Density-matrix bounds for hydrogen peroxide (HOOH) as O2–O1–H1 bends, (6e, 6o)

The model geometry is C2, with these bond lengths in Å: O1–O2 1.42; O1–H1, O2–H2 0.97. Angle: H1–O1–O2 101°. Dihedral: H1–O1–O2–H2 −117°. From there the angle O2–O1–H1 is set to θ = 75°, 90°, 105°, 120°, 135°, 150° and 165°, the two arms turning rigidly. At each point H is the Coulomb Hamiltonian of 6 electrons in the 6 natural orbitals of a singlet CASSCF/def2-SVP solution, with 6 inner orbitals kept full. This finite model is defined by its integrals in double precision, and its lower bounds say nothing about the continuum.

Orbitals at 105° (main atomic weights):
1: σ(O–H); O1 2p 34%, O2 2p 30%, H1 1s 15%
2: σ(O–H); O2 2p 35%, O1 2p 31%, H2 1s 15%
3: σ(O1–O2); O 2p 97%
4: σ*(O1–O2); O2 2p 42%, O1 2p 42%
5: σ*(O–H); H2 1s 39%, H1 1s 18%, O2 2p 15%, non-valence 11%
6: σ*(O–H); H1 1s 42%, H2 1s 21%, O1 2p 15%

E(θ) is H's lowest singlet eigenvalue, in millihartree (mEh) from −150.649 hartree. The correlation energy will mean its depth below the restricted Hartree–Fock solution of H that is reached from Φ, the closed-shell determinant of these orbitals with most weight in that state. How do the lower bounds hold up along this path, and do MP2 or coupled cluster fall below them?

Energy bounds are rounded outwards (lower ones down, upper ones up), and MP2, CCSD and CCSD(T) energies towards E. The bounds' gaps, and the percentages that follow, come from the printed numbers.

⟨H⟩ is linear in the one- and two-electron density matrices (the moments), so its minimum under conditions that every state obeys is a lower bound, here certified in interval arithmetic. The minimizing moments are called the optimum. With annihilators a, occupations n = a†a and their total N, ⟨B†B⟩ ≥ 0 for any linear combination B of monomials aa (D), a†a† (Q) or a†a (G). For aaa (T1) or a†aa (T2), the three-electron terms cancel in ⟨B†B + BB†⟩ ≥ 0. The moments are spin-invariant, and obey the sum rules ⟨X(N − 6)⟩ = ⟨XS_z⟩ = 0 for X = 1 or a†a.

Full CI gives the trial state Ψ, which is numerically exact, so the gaps below are the lower bounds' own slack.
θ | natural occupations | weight of Φ | correlation energy | E ≤
75° | 1.98 1.98 1.94 0.06 0.02 0.02 | 0.95 | 104 | −73.914
90° | 1.98 1.98 1.94 0.06 0.02 0.02 | 0.95 | 103 | −96.670
105° | 1.98 1.98 1.94 0.06 0.02 0.02 | 0.95 | 101 | −100.606
120° | 1.98 1.98 1.94 0.06 0.02 0.02 | 0.95 | 100 | −88.628
135° | 1.98 1.98 1.94 0.06 0.02 0.02 | 0.95 | 99.7 | −64.375
150° | 1.98 1.98 1.94 0.06 0.02 0.02 | 0.95 | 98.4 | −32.255
165° | 1.98 1.98 1.95 0.06 0.02 0.02 | 0.95 | 93.6 | 0.559

Lower bounds, with each gap as a share of the correlation energy:
θ | DQ | DQG | DQG+T1 | DQG+T1+T2
75° | −304 (221%) | −78.91 (4.8%) | −75.392 (1.4%) | −74.180 (0.26%)
90° | −311 (208%) | −101.52 (4.7%) | −97.979 (1.3%) | −96.913 (0.24%)
105° | −312 (209%) | −105.39 (4.7%) | −101.828 (1.2%) | −100.826 (0.22%)
120° | −298 (209%) | −93.35 (4.7%) | −89.829 (1.2%) | −88.825 (0.20%)
135° | −272 (208%) | −69.02 (4.7%) | −65.593 (1.2%) | −64.556 (0.18%)
150° | −236 (207%) | −36.77 (4.6%) | −33.483 (1.2%) | −32.426 (0.17%)
165° | −193.5 (207%) | −3.71 (4.6%) | −0.619 (1.3%) | 0.390 (0.18%)
mean seconds | 0.07 | 0.1 | 0.2 | 1.5

Next is the DQG optimum, uncertified. An eigenvalue is the least value of a condition's mean square over B with coefficients of norm 1 (– if above −10⁻⁵).
θ | DQG gap | largest difference from Ψ's occupations | T1 eigenvalue | T2 eigenvalue | gap closed by T1
75° | 4.996 | 0.0037 | −0.0047 | −0.0067 | 70%
90° | 4.85 | 0.0034 | −0.0041 | −0.0063 | 73%
105° | 4.784 | 0.0033 | −0.0038 | −0.0063 | 74%
120° | 4.722 | 0.0036 | −0.0038 | −0.0066 | 75%
135° | 4.645 | 0.0039 | −0.0040 | −0.0066 | 74%
150° | 4.515 | 0.0039 | −0.0042 | −0.0062 | 73%
165° | 4.269 | 0.0033 | −0.0040 | −0.0060 | 72%

At 75°, where the DQG gap is largest in mEh, Ψ has the leading weights |222000⟩ 0.947, |220200⟩ 0.025, |112002⟩ 0.0044 (digits are occupations of that point's natural orbitals, in order). The DQG optimum violates T1, for example on orbitals 2 [σ(O–H)], 3 [σ(O1–O2)], 4 [σ*(O1–O2)] and 5 [σ*(O1–H1)]. Take B₁ = a₅↓a₃↑a₂↑ and B₂ = a₄↑a₃↓a₃↑ (braces are anticommutators).
rounded mean of | Ψ | DQG
{B₁†, B₁} = n₂↑n₃↑n₅↓ + (1−n₂↑)(1−n₃↑)(1−n₅↓) = 1 − n₂↑ − n₃↑ − n₅↓ + n₂↑n₃↑ + n₂↑n₅↓ + n₃↑n₅↓ | 0.0053 | 0.0059
{B₂†, B₂} = n₃↑n₃↓n₄↑ + (1−n₃↑)(1−n₃↓)(1−n₄↑) | 0.0004 | −0.0003
{B₁†, B₂} = −[n₃↑ + (1−n₃↑)]a†₂↑a†₅↓a₄↑a₃↓ = −a†₂↑a†₅↓a₄↑a₃↓ | 0.0004 | 0.0024
The last column's −0.0003 for B₂ is already impossible, and the cross term makes it worse. For B = B₁ − 2B₂, ⟨B†B + BB†⟩ = 0.0059 − 4×0.0003 − 4×0.0024 = −0.0049, against 0.0053 in Ψ. Alone, this 2×2 block gives E ≥ −78.83, closing 1.6% of the gap.

That optimum also violates T2, for example on orbitals 2 [σ(O–H)], 3 [σ(O1–O2)], 4 [σ*(O1–O2)] and 5 [σ*(O1–H1)]. Take B₁ = a†₃↓a₃↑a₂↑ and B₂ = a†₅↓a₄↑a₃↑.
rounded mean of | Ψ | DQG
{B₁†, B₁} = n₂↑n₃↑(1−n₃↓) + (1−n₂↑)(1−n₃↑)n₃↓ = n₃↓ + n₂↑n₃↑ − n₂↑n₃↓ − n₃↑n₃↓ | 0.0035 | 0.0035
{B₂†, B₂} = n₃↑n₄↑(1−n₅↓) + (1−n₃↑)(1−n₄↑)n₅↓ | 0.0007 | −0.0001
{B₁†, B₂} = −[n₃↑ + (1−n₃↑)]a†₂↑a†₅↓a₄↑a₃↓ = −a†₂↑a†₅↓a₄↑a₃↓ | 0.0004 | 0.0024
The last column's −0.0001 for B₂ is already impossible, and the cross term makes it worse. For B = B₁ − 2B₂, ⟨B†B + BB†⟩ = 0.0035 − 4×0.0001 − 4×0.0024 = −0.0065, against 0.0047 in Ψ. Alone, this 2×2 block gives E ≥ −78.84, closing 1.4% of the gap.

At 105°, Ψ has the leading weights |222000⟩ 0.949, |220200⟩ 0.024, |112011⟩ 0.0078. The DQG optimum violates T1, for example on orbitals 1 [σ(O–H)], 3 [σ(O1–O2)], 4 [σ*(O1–O2)] and 5 [σ*(O–H)]. Take B₁ = a₅↑a₃↓a₃↑ and B₂ = a₄↑a₃↑a₁↓.
rounded mean of | Ψ | DQG
{B₁†, B₁} = n₃↑n₃↓n₅↑ + (1−n₃↑)(1−n₃↓)(1−n₅↑) = 1 − n₃↑ − n₃↓ − n₅↑ + n₃↑n₃↓ + n₃↑n₅↑ + n₃↓n₅↑ | 0.0339 | 0.0326
{B₂†, B₂} = n₁↓n₃↑n₄↑ + (1−n₁↓)(1−n₃↑)(1−n₄↑) | 0.0008 | −0.0001
{B₁†, B₂} = −[n₃↑ + (1−n₃↑)]a†₃↓a†₅↑a₄↑a₁↓ = −a†₃↓a†₅↑a₄↑a₁↓ | 0.0032 | 0.0060
The last column's −0.0001 for B₂ is already impossible, and the cross term makes it worse. For B = B₁ − 4B₂, ⟨B†B + BB†⟩ = 0.0326 − 16×0.0001 − 8×0.0060 = −0.0170, against 0.0211 in Ψ. Alone, this 2×2 block gives E ≥ −105.31, closing 1.7% of the gap.

That optimum also violates T2, for example on orbitals 2 [σ(O–H)], 3 [σ(O1–O2)], 4 [σ*(O1–O2)] and 6 [σ*(O–H)]. Take B₁ = a†₃↓a₃↑a₂↑ and B₂ = a†₆↓a₄↑a₃↑.
rounded mean of | Ψ | DQG
{B₁†, B₁} = n₂↑n₃↑(1−n₃↓) + (1−n₂↑)(1−n₃↑)n₃↓ = n₃↓ + n₂↑n₃↑ − n₂↑n₃↓ − n₃↑n₃↓ | 0.0028 | 0.0023
{B₂†, B₂} = n₃↑n₄↑(1−n₆↓) + (1−n₃↑)(1−n₄↑)n₆↓ | 0.0007 | 0.0000
{B₁†, B₂} = −[n₃↑ + (1−n₃↑)]a†₂↑a†₆↓a₄↑a₃↓ = −a†₂↑a†₆↓a₄↑a₃↓ | −0.0003 | −0.0022
In the last column B₂ has a mean square of about zero, which by Cauchy–Schwarz leaves no room for such a cross term. For B = B₁ + B₂, ⟨B†B + BB†⟩ = 0.0023 + 0.0000 − 2×0.0022 = −0.0021, against 0.0029 in Ψ. Alone, this 2×2 block gives E ≥ −105.34, closing 1.0% of the gap.

At 165°, Ψ has the leading weights |222000⟩ 0.952, |220200⟩ 0.023, |202020⟩ 0.0085. The DQG optimum violates T2, for example on orbitals 2 [σ(O2–H2)], 3 [σ(O1–O2)], 4 [σ*(O1–O2)] and 5 [σ*(O2–H2)]. Take B₁ = a†₅↓a₅↑a₄↑ and B₂ = a†₃↓a₅↑a₂↑.
rounded mean of | Ψ | DQG
{B₁†, B₁} = n₄↑n₅↑(1−n₅↓) + (1−n₄↑)(1−n₅↑)n₅↓ = n₅↓ + n₄↑n₅↑ − n₄↑n₅↓ − n₅↑n₅↓ | 0.0010 | 0.0011
{B₂†, B₂} = n₂↑(1−n₃↓)n₅↑ + (1−n₂↑)n₃↓(1−n₅↑) | 0.0007 | −0.0004
{B₁†, B₂} = [n₅↑ + (1−n₅↑)]a†₃↓a†₄↑a₅↓a₂↑ = a†₃↓a†₄↑a₅↓a₂↑ | −0.0003 | −0.0017
The last column's −0.0004 for B₂ is already impossible, and the cross term makes it worse. For B = B₁ + B₂, ⟨B†B + BB†⟩ = 0.0011 − 0.0004 − 2×0.0017 = −0.0027, against 0.0011 in Ψ. Alone, this 2×2 block, the better of two tried, gives E ≥ −3.62, closing 2.1% of the gap.

MP2, CCSD (iterated from the CISD amplitudes) and CCSD(T) are floating-point values for the same H, on the restricted Hartree–Fock solution that Φ relaxes to.
θ | HOMO–LUMO gap (hartree) | MP2 | CCSD | CCSD(T)
75° | 1.04 | −49.9 | −73.44 | −73.58
90° | 1.08 | −71.7 | −96.26 | −96.40
105° | 1.11 | −75.3 | −100.22 | −100.36
120° | 1.11 | −63.0 | −88.22 | −88.39
135° | 1.09 | −38.4 | −63.92 | −64.13
150° | 1.08 | −6.6 | −31.72 | −32.00
165° | 1.08 | 24.4 | 1.13 | 0.82
All the values shown lie above the upper bounds, and so above E.

One point's lower bound and another's upper bound enclose E(165°) − E(105°), which the trial energies put at 101.165.
conditions | at least | at most | width over that
DQG | −3.71 − (−100.606) = 96.896 | 0.559 − (−105.39) = 105.949 | 8.9%
DQG+T1 | −0.619 − (−100.606) = 99.987 | 0.559 − (−101.828) = 102.387 | 2.4%
DQG+T1+T2 | 0.390 − (−100.606) = 100.996 | 0.559 − (−100.826) = 101.385 | 0.38%
DQG+T1 proves that 105° is the lowest of these points in this orbital space, whereas DQG cannot rule out 90°.